Critical couplings of the finite-range well 1 − 2r² + 2r⁴, from Birman–Schwinger traces

In the continuum in three dimensions, H = −∇² − g v(r) (ħ = 1, mass ½), with v(r) = 1 − 2r² + 2r⁴ for r < 1 and v = 0 beyond. Bound states with ℓ = 0 appear at couplings g₁ < g₂ < …. Bound the first two from the sums Tₙ = Σⱼ gⱼ⁻ⁿ, then repeat for ℓ = 1 and for ℓ = 2.

Bounds are rounded outwards (lower ones down, upper ones up). Percentages come from the printed numbers.

At zero energy the radial function is f, with f″ + 2f′/r = −g v f and f(0) = 1. It joins 1/r at r = 1 when the Jost function D(g) = f(1) + f′(1) vanishes. In f = Σ(−g)ⁿfₙ, with f₀ = 1, the step from v fₙ to fₙ₊₁ turns r^p into r^(p+2)/((p + 2)(p + 3)). With D = Σ(−g)ⁿdₙ, so that dₙ₊₁ = ∫₀¹ r v fₙ dr:

v f₀ = 1 − 2r² + 2r⁴
f₁ = r²/6 − r⁴/10 + r⁶/21
d₁ = 1/2 − 1/2 + 1/3 = 1/3 ≈ 0.3333333
v f₁ = r²/6 − 13r⁴/30 + 61r⁶/105 − 31r⁸/105 + 2r¹⁰/21
f₂ = r⁴/120 − 13r⁶/1260 + 61r⁸/7560 − 31r¹⁰/11550 + r¹²/1638
d₂ = 1/24 − 13/180 + 61/840 − 31/1050 + 1/126 = 43/2100 ≈ 0.02047619
v f₂ = r⁴/120 − 17r⁶/630 + 49r⁸/1080 − 8203r¹⁰/207900 + 8539r¹²/386100 − 212r¹⁴/32175 + r¹⁶/819
f₃ = r⁶/5040 − 17r⁸/45360 + 49r¹⁰/118800 − 631r¹²/2494800 + 8539r¹⁴/81081000 − 53r¹⁶/2187900 + r¹⁸/280098
d₃ = 41/81900 ≈ 0.0005006105
d₄ ≈ 6.523973×10⁻⁶, d₅ ≈ 5.274131×10⁻⁸

Decimals are shown rounded, and later steps use unrounded values. D is the determinant Π(1 − g/gⱼ) of a positive kernel, so T₁ = d₁, T₂ = d₁T₁ − 2d₂, and so on by Newton's identities:

T₂ = 1/9 − 43/1050 = 221/3150 ≈ 0.07015873
T₃ = 221/9450 − 43/6300 + 41/27300 = 317/17550 ≈ 0.01806268
T₄ = 317/52650 − 9503/6615000 + 41/245700 − 2368083467/90745449795000 ≈ 0.004725083
T₅ ≈ 0.001238384

Positivity means Tₙ^(−1/n) < g₁ < Tₙ₋₁/Tₙ. By Bonferroni's inequalities, the first zero of D cut off at order n is a lower bound for odd n and an upper one for even n. A validated node count gives 3.81445608 < g₁ < 3.81445609, and brackets give each printed bound's relative error, from the middle of that interval.

n | Tₙ^(−1/n) | Tₙ₋₁/Tₙ | zero at order n
1 | 3.00 (21%) | none | 3.00 (21%)
2 | 3.775 (1.0%) | 4.76 (25%) | 3.97 (4.1%)
3 | 3.8112 (0.085%) | 3.885 (1.8%) | 3.8077 (0.18%)
4 | 3.81414 (0.0083%) | 3.8228 (0.22%) | 3.81467 (0.0056%)
5 | 3.814423 (0.00087%) | 3.8156 (0.030%) | 3.8144516 (0.00012%)

Four traces also define a 2×2 Ritz problem, (T₁ − gT₂)(T₃ − gT₄) = (T₂ − gT₃)², or g² − 58.67360g + 209.4447 = 0. Its roots G₁ ≈ 3.81812 and G₂ ≈ 54.855 give g₁ ≤ 3.8182, 2.2 times closer than T₃/T₄, and g₂ ≤ 54.9. Taking G₂⁻⁴ ≈ 1.10×10⁻⁷ out of T₄ raises that trace's bound from 3.814148 to g₁ ≥ 3.814171, which removes 7.5% of its error. Taking G₁⁻² ≈ 0.068596 out of T₂ gives g₂ ≥ 25.2, which is 12% below the node count's g₂ ≈ 28.571.

For ℓ = 1, the divisor is (p + 2)(p + 5) and D = f(1) + f′(1)/3:
v f₀ = 1 − 2r² + 2r⁴
f₁ = r²/10 − r⁴/14 + r⁶/27
d₁ = 1/6 − 1/6 + 1/9 = 1/9 ≈ 0.1111111
v f₁ = r²/10 − 19r⁴/70 + 359r⁶/945 − 41r⁸/189 + 2r¹⁰/27
f₂ = r⁴/280 − 19r⁶/3780 + 359r⁸/83160 − 41r¹⁰/24570 + r¹²/2430
d₂ = 1/120 − 19/1260 + 359/22680 − 41/5670 + 1/486 = 19/4860 ≈ 0.003909465
d₃ = 305321/4597292700, d₄ ≈ 6.616012×10⁻⁷
T₂ = 1/81 − 19/2430 = 11/2430 ≈ 0.004526749
T₃ = 11/21870 − 19/43740 + 305321/1532430900 = 205213/766215450 ≈ 0.0002678268
T₄ ≈ 0.00002975853 − 0.00001769717 + 7.379246×10⁻⁶ − 2.646405×10⁻⁶ ≈ 0.00001679420
Then g² − 152.2932g + 2159.165 = 0, so 15.621 ≤ g₁ ≤ 15.83 and, from T₂, 43.3 ≤ g₂ ≤ 136.5.

For ℓ = 2, the divisor is (p + 2)(p + 7) and D = f(1) + f′(1)/5:
v f₀ = 1 − 2r² + 2r⁴
f₁ = r²/14 − r⁴/18 + r⁶/33
d₁ = 1/10 − 1/10 + 1/15 = 1/15 ≈ 0.06666667
v f₁ = r²/14 − 25r⁴/126 + 197r⁶/693 − 17r⁸/99 + 2r¹⁰/33
f₂ = r⁴/504 − 25r⁶/8316 + 197r⁸/72072 − 17r¹⁰/14850 + r¹²/3366
d₂ = 1/280 − 5/756 + 197/27720 − 17/4950 + 1/990 = 31/18900 ≈ 0.001640212
d₃ = 102569/4824319500, d₄ ≈ 1.706545×10⁻⁷
T₂ = 1/225 − 31/9450 = 11/9450 ≈ 0.001164021
T₃ = 11/141750 − 31/283500 + 102569/1608106500 = 25759/804053250 ≈ 0.00003203644
T₄ ≈ 2.135762360×10⁻⁶ − 1.909241063×10⁻⁶ + 1.417388159×10⁻⁶ − 6.82617908×10⁻⁷ ≈ 9.612915×10⁻⁷
Then g² − 289.2677g + 8429.372 = 0, so 31.93 ≤ g₁ ≤ 32.88 and, from T₂, 64.7 ≤ g₂ ≤ 257.

In these two cases node counts give g₁ ≈ 15.649 and 32.095, and g₂ ≈ 54.374 and 87.066, so g₂/g₁ goes from 7.49 to 3.47 and 2.71. Bargmann's 1/T₁ now falls short of g₁ by 42% and 53%, and T₂^(−1/2) by 5.0% and 8.7%. These intervals don't order the second ℓ = 0 level and the first ℓ = 2 level, which the node count puts at g ≈ 28.571 and 32.095.